Glauber dynamics of the Ising antiferromagnet in a field on the breathing pyrochlore lattice

Every site of the breathing pyrochlore lattice (each site has 3 up-tetrahedron bonds and 3 down-tetrahedron bonds) has a spin + or −. A configuration's weight has a factor 2/3 per up-tetrahedron bond with equal spins, 3/5 per down-tetrahedron bond with equal spins and 2 per +. At rate 1 each site is redrawn given the rest. Bound the generator's least nonzero decay rate Δ, for all large periodic systems whose sides are multiples of 6 cells.

All bounds and ranges are rounded outwards (lower limits down, upper ones up). The percentage width comes from the printed bounds.

Dobrushin's bound. A one-site difference between two coupled copies heals at rate 1. It spreads to a neighbour no faster than its influence, the total variation by which it changes that neighbour's law. So Δ ≥ 1 − Σ influence. Throughout, outside neighbours are treated as independent, even if shared or adjacent, which only adds cases. A site's law, as one neighbour (the partner) changes, with one row for each value of its odds:
other neighbours | odds +:− without the partner | P(+) if the partner is +, − | influence (decimals rounded up)
up-tetrahedron bond (largest only):
up-tetrahedron ++, down-tetrahedron ++− | 8:15 | 16/61, 4/9 | 100/549
up-tetrahedron ++, down-tetrahedron +−− | 40:27 | 80/161, 20/29 | 900/4669
up-tetrahedron ++, down-tetrahedron −−− | 1000:243 | 2000/2729, 500/581 | 0.1278
up-tetrahedron +−, down-tetrahedron +++ | 54:125 | 36/161, 81/206 | 0.1697
up-tetrahedron +−, down-tetrahedron ++− | 6:5 | 4/9, 9/14 | 25/126
up-tetrahedron +−, down-tetrahedron +−− | 10:3 | 20/29, 5/6 | 25/174
up-tetrahedron −−, down-tetrahedron +++ | 243:250 | 81/206, 729/1229 | 0.2000
up-tetrahedron −−, down-tetrahedron ++− | 27:10 | 9/14, 81/101 | 225/1414
down-tetrahedron bond (largest only):
up-tetrahedron +++, down-tetrahedron +− | 16:27 | 16/61, 80/161 | 2304/9821
up-tetrahedron +++, down-tetrahedron −− | 400:243 | 80/161, 2000/2729 | 0.2360
up-tetrahedron ++−, down-tetrahedron ++ | 12:25 | 36/161, 4/9 | 320/1449
up-tetrahedron ++−, down-tetrahedron +− | 4:3 | 4/9, 20/29 | 64/261
up-tetrahedron ++−, down-tetrahedron −− | 100:27 | 20/29, 500/581 | 0.1710
up-tetrahedron +−−, down-tetrahedron ++ | 27:25 | 81/206, 9/14 | 180/721
up-tetrahedron +−−, down-tetrahedron +− | 3:1 | 9/14, 5/6 | 4/21
up-tetrahedron −−−, down-tetrahedron ++ | 243:100 | 729/1229, 81/101 | 0.2089
With the largest influences rounded up, 1 − (3·1/5 + 3·180/721) is about −0.35, so it fails.

Pairs. Minus the generator is a sum H of projectors hₓ = 1 − (conditional average over site x), which commute unless adjacent, so H² ≥ H + Σ{h,h′} over bonds. Also {h,h′} ≥ −c(h + h′), with c the two sites' maximal correlation given the rest. The largest distinct values:
bond | their odds without each other | joint weights | c²
up-tetrahedron | 243:250, 243:250 | [[59049,91125], [91125,62500]] | 0.0400
down-tetrahedron | 27:25, 27:25 | [[729,1125], [1125,625]] | 810000²/(1854·1750·1854·1750) = 32400/519841
So the largest c on each bond equals the largest influence, and this gains nothing on Dobrushin.

Clusters. A semidefinite program shares the products in H² among the bonds and the connected sets of k sites, so that each set's Σb{h,h′} + Σah is ≥ 0 for every boundary. Then Δ ≥ 1 − Σa, summed over the sets that contain a site.
k | shapes | boundary cases | Δ ≥ (each a constant) | Δ ≥ (each a depends on the neighbours) | unknowns in the latter | seconds
2 | 2 | 156 | fails (≈ −0.35) | fails (≈ −0.19) | 48 | 0.09
3 | 3 | 1692 | 0.338 | 0.382 | 185 | 5
Without the positive products of non-neighbours, k = 3 gives 0.382.

Upper bound. Δ ≤ ⟨H²⟩/⟨H⟩ for any test function. Take Σεₓuₓ, with u = 1, −1 on +, − and ε having phases in multiples of π/3 whose differences have mean cosine −1/3 on up-tetrahedron bonds and −1/3 on down-tetrahedron bonds (averaging over the pattern's symmetric images gives every such bond that mean). With dₓ = hₓuₓ, the ratio is 1 + 2Σ_bonds Re(ε*ε′)⟨dd′⟩/Σ_sites |ε|²⟨d²⟩. Each average lies between its extremes over all boundary conditions of a surrounding patch:
patch | ⟨d²⟩ | ⟨dd′⟩ up-tetrahedron | ⟨dd′⟩ down-tetrahedron | Δ ≤
10 sites (0.02 s) | 0.619 to 0.874 | 0.084 to 0.155 | 0.106 to 0.195 | 0.783
14 sites (0.05 s) | 0.647 to 0.866 | 0.092 to 0.154 | 0.11 to 0.194 | 0.767
20 sites (0.7 s) | 0.688 to 0.854 | 0.101 to 0.15 | 0.119 to 0.19 | 0.743
Per cell, the last is 1 + (−4·0.101 − 4·0.119)/(4·0.854). So 0.382 ≤ Δ ≤ 0.743, a width of 49% of the upper bound.